How much charge puts FH⁹⁺'s 2pπ level at −12.5?

An electron in ℝ³ has H = −½Δ − λ(9/r_A + 1/r_B) in atomic units, with A and B fixed 0.4 apart. 2pπ is the lowest level with axial angular momentum 1. We enclose the coupling λ at which its energy is −12.5.

Bounds are rounded outwards (lower ones down, upper ones up), and the denominator ⟨P·WP⟩ is rounded down. Gaps come from the printed bounds.

Put ξ = (r_A+r_B)/0.4, η = (r_B−r_A)/0.4 and ψ = (x+iy)e^(−ξ)P(ξ,η), with AB along z. Times 2r_Ar_B, the equation becomes LP = λWP, with W = 4ξ + 3.2η ≥ 0.8 and
LP = −(ξ²−1)(P_ξξ − 2P_ξ) − 4ξ(P_ξ − P) − (1−η²)(P_ηη − P) + 4ηP_η.
L is symmetric for the weight [(ξ²−1)(1−η²)]e^(−2ξ), under which ξ and η are independent, with ⟨ξ⟩ = 13/6, ⟨ξ²⟩ = 16/3, ⟨η²⟩ = 1/5, ⟨η⁴⟩ = 3/35, ⟨η⁶⟩ = 1/21, ⟨η⁸⟩ = 1/33 and ⟨η¹⁰⟩ = 3/143.

λ is the lowest eigenvalue of this problem, and Temple's bound needs a floor ρ under the second. The values of 1/λ are the eigenvalues of the attraction relative to −½Δ + 12.5. For one charge Z they are (1/5)Z times 1/2 (once), 1/3, 1/4, …, from hydrogen's levels at m = 1. By Weyl's inequality, the sum's second is at most A's second plus B's first. So 1/λ₂ ≤ (9/5)(1/3) + (1/5)(1/2), and ρ = 10/7 will do. Adding the two top ones already gives λ ≥ 1.

L acts as
L(1) = 1 + 4ξ − η²,
L(η) = 5η + 4ξη − η³,
L(η²) = −2 + 11η² + 4ξη² − η⁴,
L(η³) = −6η + 19η³ + 4ξη³ − η⁵,
so P = 18 + 15η + 7η² + 2η³ has LP = 4 + 72ξ + 63η + 60ξη + 59η² + 28ξη² + 23η³ + 8ξη³ − 7η⁴ − 2η⁵ and WP = 72ξ + 57.6η + 60ξη + 48η² + 28ξη² + 22.4η³ + 8ξη³ + 6.4η⁴.
Then ⟨P·LP⟩/⟨P·WP⟩ ≈ 4259.701/4144.637, the mean, is between 1.02776 and 1.02777, so λ ≤ 1.02777. The residual f = LP − 1.03WP is
4 − 2.16ξ + 3.672η − 1.8ξη + 9.56η² − 0.84ξη² − 0.072η³ − 0.24ξη³ − 13.592η⁴ − 2η⁵.
Averaged over η, f² is about 25.077 − 24.539ξ + 6.1766ξ², and its exact coefficients give ⟨f²⟩ ≤ 4.86. The variance is at most ⟨f²/W⟩/⟨P·WP⟩, and W ≥ 0.8 puts that under 4.86/(0.8×4144.637) ≤ 0.00147. Temple's bound, mean − variance/(ρ − mean), is λ ≥ 1.02776 − 0.00147/(10/7 − 1.02777) ≥ 1.0240.

Goerisch's device recovers what W ≥ 0.8 wastes: for any polynomial w, ⟨f²/W⟩ ≤ 2⟨fw⟩ − ⟨Ww²⟩ + ⟨(f−Ww)²⟩/0.8. From 6.08 at w = 0, the best w of degrees (0,1) in ξ and η gives 4.60 (λ ≥ 1.02499), (1,2) gives 1.63 (λ ≥ 1.02677), (1,4) gives 1.05 (λ ≥ 1.02712), (2,6) gives 0.575 (λ ≥ 1.02741) and (4,8) gives 0.447 (λ ≥ 1.02749).

At w = 0, dropping any term but the 18 from 18 + 15η + 7η² + 2η³ leaves only λ ≤ 1.09 without 15η, [0.80, 1.04] without 7η² and [1.009, 1.029] without 2η³.

Lehmann's method maximizes Temple's bound over all P of given degrees in ξ and η, still with ρ = 10/7. The small w has the same degrees as P, and the large w, which the gap refers to, one more in ξ and two more in η. Each row raises whichever degree turns out to help more.
degrees | λ ≥ (small w) | λ ≥ (large w) | λ ≤ | gap/λ | time
(0,0) | 0.041 | 0.928 | 1.093 | 16% | 2 ms
(0,1) | 0.939 | 1.015 | 1.034 | 1.8% | 3 ms
(0,2) | 1.0181 | 1.0260 | 1.0280 | 0.19% | 4 ms
(0,3) | 1.02520 | 1.02719 | 1.02776 | 0.055% | 6 ms
(1,3) | 1.02718 | 1.02751 | 1.02764 | 0.013% | 20 ms
(2,3) | 1.027407 | 1.027572 | 1.027628 | 0.0054% | 40 ms
(2,4) | 1.027569 | 1.027606 | 1.027624 | 0.0018% | 50 ms
(3,4) | 1.0276076 | 1.0276178 | 1.0276223 | 0.00044% | 0.1 s
(4,4) | 1.0276156 | 1.0276204 | 1.0276222 | 0.00018% | 0.2 s

By scaling, charges 9 and 1 at the distance 0.4λ have the energy (−12.5)/λ². By the virial theorem, distance times energy falls as they part, so FH⁹⁺ at 0.4 has 2pπ above (−12.5)/1.02762 ≥ −12.17.